BO¹¹⁺ at a bond length of 0.16: a two-sided bound from Temple's inequality, with a James–Coolidge function

Electrons 1 and 2 move around two fixed nuclei on the z axis: A, of charge 8, at z = −0.08, and B, of charge 5, at z = 0.08. Electron 1's distances from them are a₁ and b₁, electron 2's are a₂ and b₂, u is the distance between the electrons, and ∇ acts on the coordinates of both. E is the ground-state energy. In atomic units, without the constant Coulomb energy between A and B,
  H = −∇²/2 + V, with V = −8/a₁ − 8/a₂ − 5/b₁ − 5/b₂ + 1/u.
The task is to bound E from both sides, without a basis set. Proved bounds are rounded outwards at each step, starting from unrounded values, and the window comes from the printed bounds.

Use the prolate spheroidal coordinates λ₁ = (a₁ + b₁)/0.16 and μ₁ = (a₁ − b₁)/0.16, let p₁ = λ₁² − μ₁², and likewise for electron 2, so that V = 1/u − 325λ₁/(2p₁) − 325λ₂/(2p₂) + 75μ₁/(2p₁) + 75μ₂/(2p₂). The ground state is unique and positive, so it is a function of λ₁, μ₁, λ₂, μ₂ and u that is symmetric in 1 and 2. With Δ = ∇²,
  |∇λ₁|² = 625(λ₁² − 1)/(4p₁), |∇μ₁|² = 625(1 − μ₁²)/(4p₁), |∇u|² = 2, Δλ₁ = 625λ₁/(2p₁), Δμ₁ = −625μ₁/(2p₁), Δu = 4/u,
  ∇λ₁·∇u = (λ₁(p₁ − λ₂² − μ₂² + 156.25u²) + 2λ₂μ₁μ₂)/(2up₁),
  ∇μ₁·∇u = −(μ₁(−p₁ − λ₂² − μ₂² + 156.25u²) + 2λ₁λ₂μ₂)/(2up₁),
and likewise with 1 and 2 exchanged. The other products of gradients are 0.

Let E₁ be the next level among states of this form. On these states (H − E)(H − E₁) ≥ 0, as no level lies between. For a trial state with mean ⟨H⟩ < E₁ and variance σ² = ⟨H²⟩ − ⟨H⟩², that gives
  ⟨H⟩ − σ²/(E₁ − ⟨H⟩) ≤ E ≤ ⟨H⟩ (Temple's inequality).
E₁ may be replaced by a proved lower bound that is still above ⟨H⟩, but not by a variational estimate, which is too high. So first bound E₁ from below.

Leaving out the repulsion can only lower each level, and leaves sums of two orbital energies. The two orbitals have opposite angular momenta about the axis, and a larger angular momentum costs more. The lowest such state of this form is 1σ², and every other is at least as high as 1σ2σ or 1π².

To bound the orbital energies from below, let T = (k² − ∇²)/2 for one electron, and let −U be its attraction to the nuclei. By the Birman–Schwinger principle, it has as many levels below −k²/2 as kT⁻¹U has eigenvalues above k. For one nucleus of charge Z, that operator's eigenvalues are Z/n, and its eigenfunctions are the Sturmians of shell n, which are hydrogen-like orbitals that all have the exponent k. Keep the shells n ≤ N on each nucleus, and raise its other eigenvalues to Z/(N + 1). The result is the constant 13/(N + 1) plus an operator of finite rank, whose eigenvalues come from the Sturmians' overlaps, such as (1 + kR) exp(−kR) for two 1s Sturmians a distance R apart. Solving for k, separately for each parity in x and y, gives these lower bounds:
  orbital | N = 1 | N = 2 | N = 3
  1σ | −64.76 | −62.84 | −62.28
  2σ | −28.36 | −24.69 | −24.14
  1π | −21.14 | −20.18 | −20.07
Those for N = 3 were verified in interval arithmetic. They give −86.42 for 1σ2σ and −40.14 for 1π², which proves E₁ ≥ −86.42.

Now take ψ = P exp(−S), with P a polynomial and S = α(λ₁ + λ₂) + β(μ₁ + μ₂). Then
  Hψ = (WP + ∇S·∇P − ΔP/2) exp(−S), with W = V + ΔS/2 − |∇S|²/2.
If every term of P has a factor 1 + u/2 or u², the pole 1/u cancels. The variance is the mean square of Hψ/ψ − ⟨H⟩, the deviation of the local energy. The tables of regions show where that is large, but do not steer the search. Each round screens the unused terms in a fixed list of 46, with rough integrals and exponents. It shortlists the three that look best and, at random, up to three that look poorer, optimizes these more accurately, and keeps whichever gives the least σ². From round 4 on, it also keeps the runner-up, not counting near-ties, if that cuts σ² by a further 12% or so. For each state that is kept, P is optimized again after S is rounded. These rounds are only computed, and the last state is then treated rigorously.

Start with S = 0.85(λ₁ + λ₂) + 0.34(μ₁ + μ₂) and P = 1 + u/2.
Then ⟨H⟩ ≈ −117.5 and σ² ≈ 190. Temple's correction is about 190/31 ≈ 6.1.

Round 1. Of five regions, which may overlap, these have the largest shares of the variance:
  region | probability | share of σ² | mean deviation there
  an electron within 0.05 of a nucleus | 14% | 64% | −10
  μ₁μ₂ > 0.4 | 12% | 19% | −8
  μ₁μ₂ < −0.4 | 9% | 26% | −13
With the parameters that minimize σ² for each shortlisted term:
  term | its coefficient | ⟨H⟩ | σ²
  (1 + u/2)(μ₁²μ₂ + μ₁μ₂²) | −0.042 | −117.55 | 177
  (1 + u/2)(μ₁² + μ₂²) | 0.13 | −117.98 | 8.99
  (1 + u/2)(λ₁μ₂² + λ₂μ₁²) | 0.042 | −117.92 | 47.5
  (1 + u/2)(λ₁μ₁² + λ₂μ₂²) | 0.10 | −117.81 | 44.7
Keep (1 + u/2)(μ₁² + μ₂²). Rounded, S = 0.827(λ₁ + λ₂) + 0.256(μ₁ + μ₂) and P = (1 + u/2)(1 + 0.13(μ₁² + μ₂²)).
Then ⟨H⟩ ≈ −117.98 and σ² ≈ 9.3. Temple's correction is about 9.3/32 ≈ 0.29.

Round 2. Of five regions, which may overlap, these have the largest shares of the variance:
  region | probability | share of σ² | mean deviation there
  u < 0.1 | 8% | 23% | −3
  an electron within 0.05 of a nucleus | 14% | 32% | 0.7
  μ₁μ₂ > 0.4 | 12% | 18% | −1.5
With the parameters that minimize σ² for each shortlisted term:
  term | its coefficient | ⟨H⟩ | σ²
  (1 + u/2)(λ₁μ₁ + λ₂μ₂) | no gain (meaning under about 1%)
  u²(λ₁ + λ₂) | −0.077 | −118.02 | 5.93
  u³ | −0.91 | −118.01 | 6.44
  u² | −0.66 | −118.02 | 4.36
  λ₁λ₂u² | −0.020 | −118.00 | 7.91
Keep u². Rounded, S = 0.817(λ₁ + λ₂) + 0.255(μ₁ + μ₂) and P = (1 + u/2)(1 + 0.13(μ₁² + μ₂²)) − 0.7u².
Then ⟨H⟩ ≈ −118.02 and σ² ≈ 4.5. Temple's correction is about 4.5/32 ≈ 0.14.

Round 3. Of five regions, which may overlap, these have the largest shares of the variance:
  region | probability | share of σ² | mean deviation there
  u < 0.1 | 9% | 18% | −1.1
  an electron within 0.05 of a nucleus | 14% | 46% | 0.6
  μ₁μ₂ > 0.4 | 13% | 18% | 0.1
With the parameters that minimize σ² for each shortlisted term:
  term | its coefficient | ⟨H⟩ | σ²
  (1 + u/2)(μ₁³ + μ₂³) | 0.010 | −118.02 | 3.20
  u²(λ₁ + λ₂) | no gain
  u³(μ₁ + μ₂) | no gain
  u²(μ₁³ + μ₂³) | 0.098 | −118.02 | 3.76
  (1 + u/2)(λ₁² + λ₂²) | −0.0025 | −118.03 | 3.93
Keep (1 + u/2)(μ₁³ + μ₂³). Rounded, S = 0.817(λ₁ + λ₂) + 0.267(μ₁ + μ₂) and P = (1 + u/2)(1 + 0.13(μ₁² + μ₂²) + 0.01(μ₁³ + μ₂³)) − 0.7u².
Then ⟨H⟩ ≈ −118.03 and σ² ≈ 3.3. Temple's correction is about 3.3/32 ≈ 0.10.

Round 4. Of five regions, which may overlap, these have the largest shares of the variance:
  region | probability | share of σ² | mean deviation there
  u < 0.1 | 9% | 19% | −1.0
  an electron within 0.05 of a nucleus | 14% | 44% | 0.6
  μ₁μ₂ > 0.4 | 13% | 25% | 0.4
With the parameters that minimize σ² for each shortlisted term:
  term | its coefficient | ⟨H⟩ | σ²
  (1 + u/2)(λ₁³ + λ₂³) | −0.00026 | −118.03 | 2.98
  (1 + u/2)(λ₁² + λ₂²) | −0.0026 | −118.03 | 2.74
  μ₁μ₂u² | −0.15 | −118.03 | 3.00
  μ₁μ₂u³ | −0.21 | −118.03 | 3.12
Keep (1 + u/2)(λ₁² + λ₂²). Rounded, S = 0.81(λ₁ + λ₂) + 0.27(μ₁ + μ₂) and P = (1 + u/2)(1 + 0.127(μ₁² + μ₂²) + 0.01(μ₁³ + μ₂³) − 0.003(λ₁² + λ₂²)) − 0.5u².
Then ⟨H⟩ ≈ −118.03 and σ² ≈ 2.8. Temple's correction is about 2.8/32 ≈ 0.088.

Round 5. Of five regions, which may overlap, these have the largest shares of the variance:
  region | probability | share of σ² | mean deviation there
  u < 0.1 | 9% | 23% | −1.3
  an electron within 0.05 of a nucleus | 15% | 48% | 0.5
  μ₁μ₂ > 0.4 | 13% | 27% | 0.1
With the parameters that minimize σ² for each shortlisted term:
  term | its coefficient | ⟨H⟩ | σ²
  u²(λ₁ + λ₂) | 0.057 | −118.03 | 2.37
  u²(λ₁² + λ₂²) | 0.0080 | −118.03 | 2.36
  u²(λ₁²μ₂ + λ₂²μ₁) | no gain
  u³ | 0.70 | −118.03 | 2.30
Keep u³. Rounded, S = 0.806(λ₁ + λ₂) + 0.268(μ₁ + μ₂) and P = (1 + u/2)(1 + 0.126(μ₁² + μ₂²) + 0.01(μ₁³ + μ₂³) − 0.004(λ₁² + λ₂²)) − 0.8u² + 0.7u³.
Then ⟨H⟩ ≈ −118.03 and σ² ≈ 2.3. Temple's correction is about 2.3/32 ≈ 0.072.

Round 6. With the parameters that minimize σ² for each shortlisted term:
  term | its coefficient | ⟨H⟩ | σ²
  u²(λ₁ + λ₂) | no gain
  (1 + u/2)(λ₁μ₂² + λ₂μ₁²) | −0.0051 | −118.03 | 1.88
  u²(μ₁² + μ₂²) | −0.13 | −118.03 | 1.80
  (1 + u/2)(λ₁μ₁μ₂ + λ₂μ₁μ₂) | no gain
One more, within 2% of the best, is left out of the table.
Keep u²(μ₁² + μ₂²). Rounded, S = 0.803(λ₁ + λ₂) + 0.268(μ₁ + μ₂) and P = (1 + u/2)(1 + 0.13(μ₁² + μ₂²) + 0.01(μ₁³ + μ₂³) − 0.0043(λ₁² + λ₂²)) − 0.8u² + 0.8u³ − 0.1u²(μ₁² + μ₂²).
Then ⟨H⟩ ≈ −118.03 and σ² ≈ 1.8. Temple's correction is about 1.8/32 ≈ 0.056.

Round 7. Of five regions, which may overlap, these have the largest shares of the variance:
  region | probability | share of σ² | mean deviation there
  an electron within 0.05 of a nucleus | 15% | 47% | 0.2
  μ₁μ₂ > 0.4 | 13% | 24% | 0.4
  μ₁μ₂ < −0.4 | 10% | 20% | −0.6
With the parameters that minimize σ² for each shortlisted term:
  term | its coefficient | ⟨H⟩ | σ²
  u²(λ₁μ₂² + λ₂μ₁²) | −0.013 | −118.03 | 1.78
  μ₁μ₂u² | −0.11 | −118.03 | 1.70
  (1 + u/2)(λ₁³ + λ₂³) | 0.00064 | −118.04 | 1.55
  λ₁λ₂(1 + u/2) | no gain
  (1 + u/2)(λ₁μ₁μ₂ + λ₂μ₁μ₂) | −0.0021 | −118.03 | 1.71
  u²(λ₁λ₂μ₁ + λ₁λ₂μ₂) | no gain
Keep (1 + u/2)(λ₁³ + λ₂³). Rounded, S = 0.795(λ₁ + λ₂) + 0.268(μ₁ + μ₂) and P = (1 + u/2)(1 + 0.13(μ₁² + μ₂²) + 0.01(μ₁³ + μ₂³) − 0.0085(λ₁² + λ₂²) + 0.0006(λ₁³ + λ₂³)) − 0.7u² + 0.7u³ − 0.14u²(μ₁² + μ₂²).
Then ⟨H⟩ ≈ −118.04 and σ² ≈ 1.6. Temple's correction is about 1.6/32 ≈ 0.050.

Round 8. With the parameters that minimize σ² for each shortlisted term:
  term | its coefficient | ⟨H⟩ | σ²
  u²(λ₁μ₂ + λ₂μ₁) | no gain
  (1 + u/2)(λ₁μ₂² + λ₂μ₁²) | −0.0032 | −118.04 | 1.46
  u²(μ₁³ + μ₂³) | no gain
  μ₁μ₂u² | −0.11 | −118.04 | 1.45
  (1 + u/2)(λ₁ + λ₂) | 0.071 | −118.04 | 1.27
  u²(λ₁μ₂² + λ₂μ₁²) | no gain
Keep (1 + u/2)(λ₁ + λ₂). Rounded, S = 0.84(λ₁ + λ₂) + 0.27(μ₁ + μ₂) and P = (1 + u/2)(1 + 0.15(μ₁² + μ₂²) + 0.013(μ₁³ + μ₂³) − 0.0155(λ₁² + λ₂²) + 0.0012(λ₁³ + λ₂³) + 0.069(λ₁ + λ₂)) − 0.95u² + 0.7u³ − 0.03u²(μ₁² + μ₂²).
Then ⟨H⟩ ≈ −118.04 and σ² ≈ 1.3. Temple's correction is about 1.3/32 ≈ 0.041.

Round 9. Of five regions, which may overlap, these have the largest shares of the variance:
  region | probability | share of σ² | mean deviation there
  u < 0.1 | 9% | 22% | −0.4
  an electron within 0.05 of a nucleus | 15% | 49% | within ±0.05
  μ₁μ₂ > 0.4 | 13% | 32% | 0.2
With the parameters that minimize σ² for each shortlisted term:
  term | its coefficient | ⟨H⟩ | σ²
  (1 + u/2)(λ₁μ₂ + λ₂μ₁) | −0.0013 | −118.04 | 1.25
  μ₁μ₂u³ | −0.22 | −118.04 | 1.23
  u²(λ₁² + λ₂²) | −0.014 | −118.04 | 1.14
Two more, within 2% of the best, are left out of the table.
Keep u²(λ₁² + λ₂²). Rounded, S = 0.844(λ₁ + λ₂) + 0.267(μ₁ + μ₂) and P = (1 + u/2)(1 + 0.154(μ₁² + μ₂²) + 0.012(μ₁³ + μ₂³) − 0.018(λ₁² + λ₂²) + 0.0018(λ₁³ + λ₂³) + 0.08(λ₁ + λ₂)) − 1.1u² + 1.5u³ − 0.03u²(μ₁² + μ₂²) − 0.014u²(λ₁² + λ₂²).
Then ⟨H⟩ ≈ −118.04 and σ² ≈ 1.2. Temple's correction is about 1.2/32 ≈ 0.038.

Round 10. With the parameters that minimize σ² for each shortlisted term:
  term | its coefficient | ⟨H⟩ | σ²
  (1 + u/2)(λ₁μ₁ + λ₂μ₂) | 0.0040 | −118.04 | 1.08
  (1 + u/2)(λ₁μ₂² + λ₂μ₁²) | 0.0056 | −118.04 | 1.05
  u³(μ₁²μ₂ + μ₁μ₂²) | no gain
  u²(λ₁μ₁² + λ₂μ₂²) | no gain
  (1 + u/2)(λ₁μ₂ + λ₂μ₁) | −0.0014 | −118.04 | 1.11
One more, within 2% of the best, is left out of the table.
Keep (1 + u/2)(λ₁μ₂² + λ₂μ₁²). Rounded, S = 0.866(λ₁ + λ₂) + 0.267(μ₁ + μ₂) and P = (1 + u/2)(1 + 0.158(μ₁² + μ₂²) + 0.013(μ₁³ + μ₂³) − 0.02(λ₁² + λ₂²) + 0.002(λ₁³ + λ₂³) + 0.116(λ₁ + λ₂) + 0.006(λ₁μ₂² + λ₂μ₁²)) − 1.2u² + 1.7u³ − 0.07u²(μ₁² + μ₂²) − 0.017u²(λ₁² + λ₂²).
Then ⟨H⟩ ≈ −118.04 and σ² ≈ 1.1. Temple's correction is about 1.1/32 ≈ 0.034.

Round 11. Of five regions, which may overlap, these have the largest shares of the variance:
  region | probability | share of σ² | mean deviation there
  u < 0.1 | 9% | 21% | −0.2
  an electron within 0.05 of a nucleus | 15% | 53% | 0.4
  μ₁μ₂ > 0.4 | 13% | 25% | 0.2
With the parameters that minimize σ² for each shortlisted term:
  term | its coefficient | ⟨H⟩ | σ²
  μ₁μ₂(1 + u/2) | −0.0081 | −118.038 | 0.986
  (1 + u/2)(λ₁μ₁μ₂ + λ₂μ₁μ₂) | −0.0026 | −118.038 | 0.991
  μ₁μ₂u² | −0.18 | −118.038 | 0.953
  u⁴ | −0.91 | −118.037 | 1.04
  u³(λ₁ + λ₂) | no gain
Keep μ₁μ₂u². Rounded, S = 0.87(λ₁ + λ₂) + 0.27(μ₁ + μ₂) and P = (1 + u/2)(1 + 0.157(μ₁² + μ₂²) + 0.015(μ₁³ + μ₂³) − 0.0186(λ₁² + λ₂²) + 0.0018(λ₁³ + λ₂³) + 0.12(λ₁ + λ₂) + 0.007(λ₁μ₂² + λ₂μ₁²)) − 1.2u² + 1.3u³ − 0.1u²(μ₁² + μ₂²) − 0.01u²(λ₁² + λ₂²) − 0.2μ₁μ₂u².
Then ⟨H⟩ ≈ −118.037 and σ² ≈ 0.98. Temple's correction is about 0.98/32 ≈ 0.031.
One more round still finds a gain, but only 11 rounds were planned, so stop here.

For the last state kept, Neumann's expansion of 1/u reduces the integrals to one dimension, where they were enclosed in interval arithmetic. One term of (Hψ)² has a factor 1/u², which that expansion can't treat. It is the square of a vector's component along the line between the electrons, and where they are close it was bounded by the whole vector's square, which adds a little to the variance. The result is ⟨H⟩ ≈ −118.03686 and σ² ≤ 0.988. Temple's correction is at most 0.988/31.6 ≤ 0.0313, which proves −118.0682 ≤ E ≤ −118.0368, a window of 0.031.